Ring puckering of 2-oxazoline

Let x measure the puckering of the five-membered ring in 2-oxazoline (SMILES C1=NCCO1), as mass-weighted distance from planarity along a relaxed path, in units of 1.2 √u Å. In cm⁻¹, on the whole line,

H = −11.7 d²/dx² + V, V = −59.6x² + 161.7x⁴.

V was fitted to MP2/def2-TZVP energies for |x| ≤ 1.5 (rms error 1 cm⁻¹); the rounded numbers define H. Bound the lowest even and odd levels, E₀ and E₁, and their difference δ. All claims are about this model, not about experiment.

Bounds, including derived ones and any figure marked "at most", are rounded outwards (lower ones down, upper ones up). Widths, ratios and the percentage come from the printed numbers.

V has minima of −5.49 at x = ±0.429, with harmonic quantum 74.69. A tangent to V as a function of x² is an oscillator that lies under it:

V ≈ −13.6 + 34.186x² + 161.7(x² − 0.29)².

Dropping the last term gives E₀ ≥ 6.4, from −13.60 + √(11.7·34.186). That falls short of the best upper bound below by 53% of the zero-point energy, 25.40. The tangent at x² = 0.5 gives E₁ ≥ 63.2, from −40.43 + 3√(11.7·102.1).

Bazley and Fox keep part of what was dropped: R² ≥ RPR for any projector P. For that take

V = −413.952 + 457.84x² + 161.7(x² − 1.6)².

Its oscillator has states |n⟩ at −413.952 + 73.1897(2n + 1), and R = x² − 1.6 has ⟨n|R|n⟩ = 0.07993(2n + 1) − 1.6 and ⟨n + 2|R|n⟩ = 0.07993√((n + 1)(n + 2)). The rest of V is 161.7R². With P on the first N states of a given parity, only finitely many levels move. For N = 1, R|0⟩ = −1.52|0⟩ + 0.113|2⟩, so the even block is

[32.864, −27.784; −27.784, −45.938],

with lowest eigenvalue at least −54.75; the first unmoved even level is 244.8. The smaller of the two bounds E₀, and is still below the tangent bound. Upper ends in the table are Ritz values in the same N + 1 states.

N | E₀ | E₁ | δ | width/final δ | time
1 | [−55, 22] | [61, 85] | [39, 140] | 1.6 | 9 ms
2 | [19.62, 19.92] | [81.4, 83.0] | [61.4, 63.4] | 0.032 | 9 ms
3 | [19.79, 19.92] | [82.74, 82.93] | [62.82, 63.14] | 0.0051 | 8 ms
4 | [19.90523, 19.90596] | [82.9100, 82.9157] | [63.0040, 63.0105] | 0.00010 | 8 ms
5 | [19.90529, 19.90595] | [82.9139, 82.9153] | [63.0079, 63.0101] | 3.5×10⁻⁵ | 10 ms
6 | [19.9058962, 19.9059023] | [82.915059, 82.915143] | [63.009156, 63.009247] | 1.4×10⁻⁶ | 10 ms

The two brackets separate at N = 1. At N = 3 the lower bound on E₀ is off by at most 0.12 and the upper one by at most 0.015. The last row also gives E₂ in [177.3899, 177.3911] and E₃ in [287.20866, 287.20963]. Since E₀ > V(0) = 0, proved by the tangent and from N = 2 on, the ground state of 2-oxazoline has its density's maximum at planarity, despite the barrier of 5.49 cm⁻¹.

With the same V and other masses, and R chosen afresh for each:

change | kinetic coefficient | N | E₀ | δ | lower end/63.009156
D for H throughout | 8.41 | 7 | [14.9445, 14.9446] | [49.211, 49.212] | 0.781
T for H throughout | 6.8 | 7 | [12.3278, 12.3279] | [41.881, 41.882] | 0.665

Gaps and ratios use the printed bounds unless stated. Intermediate decimals and uncertified values are each rounded from full precision. The final bounds are the row N = 6, and the worked block is the row N = 1.